Bounds on the lowest ²B₂ and ⁴B₂ levels of C₃¹⁵⁺ (isosceles triangle with apex angle 120°, R = 0.5 bohr)

Three electrons move in the continuum around fixed nuclei: C(1) and C(3) are each a distance R from C(2), at an angle of 120°, where R = 0.5. In atomic units Ĥ = h₁ + h₂ + h₃ + 1/r₁₂ + 1/r₁₃ + 1/r₂₃, with h = −∇²/2 − 6/r_C(1) − 6/r_C(2) − 6/r_C(3). Energies omit the nuclear repulsion, 2·36/0.5 + 36/0.866 ≈ 185.57. The point group is C2v, with C(1) at (0, 0.43, −0.08), C(2) at (0, 0, 0.17) and C(3) at (0, −0.43, −0.08). In each of the sectors ²B₂ (transforming like y) and ⁴B₂, the levels are E₀ ≤ E₁ ≤ …, with each multiplet counted once. Enclose E₀.

Bounds are rounded outwards (lower ones and ρ down, upper ones up). Percentage gaps come from the printed numbers.

The simplest bound unites the centres. With the hydrogen-like g_A = −∇²/2 − 18/r_A, h = (1/3)g_C(1) + (1/3)g_C(2) + (1/3)g_C(3), so dropping the repulsion and filling each g's shells gives at least −364.5 for doublets (1s² 2s) and −243 for quartets (1s 2s 2p). The states of h below −8 are counted by the eigenvalues above 1 of its Birman–Schwinger kernel. Expanding that in 1950 Sturmians, with a bound on the rest, shows that eigenvalue number 29 is at most 0.975, so there are only 28: 12×a₁ + 7×b₂ + 6×b₁ + 3×a₂. Gaussian orbitals |i⟩ approximate those, and 3×b₁ + 3×b₂ + 5×a₁ + a₂ more allow for correlation. Bounds on their residuals prove h ≥ Σ eᵢ|i⟩⟨i| − 8(1 − P), where P projects on all 40. These are the main ones used below, with their radius about the centre of charge, their mean inverse distance from each kind of centre (which shows where they sit) and their e:

orbital | √⟨r²⟩ | ⟨1/r_C(1)⟩ | ⟨1/r_C(2)⟩ | e
1a₁ | 0.336 | 2.52 | 5.10 | −43.751
1b₂ | 0.484 | 3.78 | 2.14 | −36.484
2a₁ | 0.472 | 3.25 | 3.70 | −32.286
1b₁ | 0.542 | 1.75 | 2.27 | −22.814
3a₁ | 0.56 | 1.96 | 2.13 | −21.973
4a₁ | 0.75 | 1.52 | 1.80 | −18.061
2b₂ | 0.66 | 1.83 | 2.00 | −17.987
1a₂ | 0.72 | 1.68 | 1.58 | −16.701
3b₂ | 0.94 | 1.51 | 1.33 | −15.326
5a₁ | 0.81 | 1.40 | 1.73 | −14.741

Without repulsion a configuration has its bare energy, the sum of its e. Bazley's projection restores part of the repulsion: by Cauchy–Schwarz, 1/r₁₂ is at least the operator that is (Q r₁₂ Q)⁻¹ on a set Q of orbital pairs and 0 elsewhere. One use of it is to split Ĥ into pairs, as half the sum of hᵢ + hⱼ + 2/rᵢⱼ. Each term is then above −76.846 (³B₂) as a triplet and −81.879 (¹A₁) as a singlet. That gives (3/4)(−76.846 − 81.879) ≥ −119.044 for doublets, which have on average 3/2 pairs of each kind, and (3/2)(−76.846) ≥ −115.269 for quartets, whose three pairs are all triplets. With the three projected repulsions kept together, a state with an electron outside P is only known to lie above the other two electrons' bound plus that electron's −8. That is a ceiling on the bounds, at −84.594 − 8 = −92.594 for doublets and −78.521 − 8 = −86.521 for quartets. With all pairs in Q, the sectors with the lowest bounds are:

sector | lowest configuration | bare | configurations | E₀ ≥
²B₂ | (1a₁)² 1b₂ | −43.751 − 43.751 − 36.484 = −123.986 | 5414 | −117.217
²A₁ | (1a₁)² 2a₁ | −43.751 − 43.751 − 32.286 = −119.788 | 5701 | −112.744
²B₁ | (1a₁)² 1b₁ | −43.751 − 43.751 − 22.814 = −110.316 | 5245 | −103.702
²A₂ | (1a₁)² 1a₂ | −43.751 − 43.751 − 16.701 = −104.203 | 4960 | −98.401
⁴B₂ | 1a₁ 1b₂ 2a₁ | −43.751 − 36.484 − 32.286 = −112.521 | 2512 | −107.425
⁴A₂ | 1a₁ 1b₂ 1b₁ | −43.751 − 36.484 − 22.814 = −103.049 | 2402 | −97.923
⁴B₁ | 1a₁ 2a₁ 1b₁ | −43.751 − 32.286 − 22.814 = −98.851 | 2447 | −93.528
⁴A₁ | 1a₁ 1b₂ 2b₂ | −43.751 − 36.484 − 17.987 = −98.222 | 2519 | −93.461

The next bare energies in ²B₂ are 1a₁ 1b₂ 2a₁ at −112.521, (1a₁)² 2b₂ at −105.489 and (1a₁)² 3b₂ at −102.828. The next bare energies in ⁴B₂ are 1a₁ 1b₂ 3a₁ at −102.208, 1a₁ 1b₂ 4a₁ at −98.296 and 1a₁ 1b₂ 5a₁ at −94.976. With Q limited to pairs of the lowest orbitals (38 s in all), the ceiling and the first two levels' bounds are:

orbitals | ²B₂ ceiling | E₀ ≥ | E₁ ≥ | ⁴B₂ ceiling | E₀ ≥ | E₁ ≥
2 | −93.027 | −118.083 | −110.979 | −86.692 | −110.979 | −100.666
3 | −92.874 | −117.804 | −106.680 | −86.637 | −107.836 | −100.611
4 | −92.863 | −117.793 | −106.679 | −86.637 | −107.836 | −100.611
6 | −92.807 | −117.691 | −106.636 | −86.613 | −107.792 | −97.545
9 | −92.794 | −117.596 | −106.515 | −86.581 | −107.694 | −97.443
13 | −92.772 | −117.570 | −106.424 | −86.580 | −107.661 | −97.417
28 | −92.745 | −117.503 | −106.326 | −86.564 | −107.599 | −97.294
34 | −92.689 | −117.396 | −106.204 | −86.544 | −107.518 | −97.178
40 | −92.594 | −117.217 | −105.922 | −86.521 | −107.425 | −97.103

For a normalized ψ of K symmetrized correlated Gaussians, λ = ⟨Ĥ⟩ is an upper bound and r = (Ĥ − λ)ψ is the residual. If λ < ρ ≤ E₁, then (Ĥ − E₀)(Ĥ − ρ) ≥ 0, which gives Temple's E₀ ≥ λ − ‖r‖²/(ρ − λ). Even with half its kinetic energy, h is certified to stay above −65. So with T the electrons' kinetic energy and any s > 0, Ĥ + c ≥ (T + s)/2 for c = 195 + s/2. Dividing the product by Ĥ + c discounts the residual's short wavelengths, and gives the weighted bound E₀ ≥ λ − μ(ρ + c)/(ρ − λ) for a certified μ ≥ 2⟨r|(T + s)⁻¹|r⟩. Both norms are rounded up far enough to cover the rounding of λ.

²B₂ has ρ = −105.93, s = 50 and c = 220:

K | λ | ‖r‖² | μ | Temple's bound | weighted bound | seconds
2 | −112.558 | 1150 | 6.04 | −286.1 | −216.509 | 0.2
4 | −114.784 | 1000 | 2.82 | −227.8 | −151.116 | 0.4
8 | −115.871 | 853 | 1.61 | −201.7 | −134.346 | 1
16 | −116.523 | 598 | 0.666 | −173.0 | −123.695 | 2.4
32 | −116.768 | 358 | 0.207 | −149.8 | −118.947 | 7.5
64 | −116.847 | 208 | 0.0546 | −135.9 | −117.418 | 25
128 | −116.867 | 111 | 0.0126 | −127.1 | −116.999 | 85

In the last row ρ − λ = 10.937, so the weighted bound subtracts 0.0126·114.07/10.937 ≤ 0.132.

⁴B₂ has ρ = −97.11, s = 50 and c = 220:

K | λ | ‖r‖² | μ | Temple's bound | weighted bound | seconds
2 | −103.743 | 1290 | 4.97 | −298.3 | −195.823 | 0.2
4 | −106.182 | 955 | 1.64 | −211.5 | −128.398 | 0.4
8 | −106.835 | 728 | 0.713 | −181.7 | −115.845 | 1.0
16 | −107.148 | 406 | 0.222 | −147.6 | −109.866 | 2.5
32 | −107.243 | 252 | 0.0679 | −132.2 | −108.067 | 7.2
64 | −107.271 | 144 | 0.0161 | −121.5 | −107.466 | 22
128 | −107.2774 | 65.5 | 0.00361 | −113.72 | −107.3211 | 75

In the last row ρ − λ = 10.1674, so the weighted bound subtracts 0.00361·122.89/10.1674 ≤ 0.0437.

Here are the lower bounds together. In brackets is each one's gap to the best upper bound, relative to the ionization energy (the ion's ground energy, from a separate trial function, less this level's upper bound: −84.372 + 116.867 = 32.495 for ²B₂) and the mean electron repulsion (5.109 for ⁴B₂).

method | ²B₂ | ⁴B₂
united centres | −364.5 (762%) | −243 (2657%)
bare | −123.986 (22%) | −112.521 (103%)
pairs | −119.044 (6.7%) | −115.269 (156%)
Bazley, 40 orbitals | −117.217 (1.1%) | −107.425 (2.9%)
Temple | −127.1 (31%) | −113.72 (126%)
weighted | −116.999 (0.41%) | −107.3211 (0.86%)
E₀ ∈ | [−116.999, −116.867] | [−107.3211, −107.2774]

⁴B₂ − ²B₂ is in [9.5459, 9.7216], and the first row whose bound on ⁴B₂ proves that order is "bare". Adding at least 185.569 for the centres puts ²B₂ above 68.570, at least 122.570 above separated ground-state C⁵⁺ + C⁵⁺ + C⁵⁺ (−18 − 18 − 18 = −54). Adding at least 185.569 for the centres puts ⁴B₂ above 78.247, at least 132.247 above separated ground-state C⁵⁺ + C⁵⁺ + C⁵⁺. The lowest doublet is ²B₂, as the same methods give ²A₁ ≥ −112.744, ²B₁ ≥ −103.702 and ²A₂ ≥ −98.401. The lowest quartet is ⁴B₂, as the same methods give ⁴A₂ ≥ −97.923, ⁴B₁ ≥ −93.528 and ⁴A₁ ≥ −93.461. The last trial functions have these means, which are not bounds (Σ runs over the electrons or their pairs, and equivalent centres are averaged):

state | kinetic energy | r₁₂ | Σ1/rᵢⱼ | Σ1/r_C(1) | Σ1/r_C(2)
²B₂ | 53.443 | 0.571 | 6.787 | 8.937 | 11.641
⁴B₂ | 66.654 | 0.678 | 5.109 | 9.519 | 10.802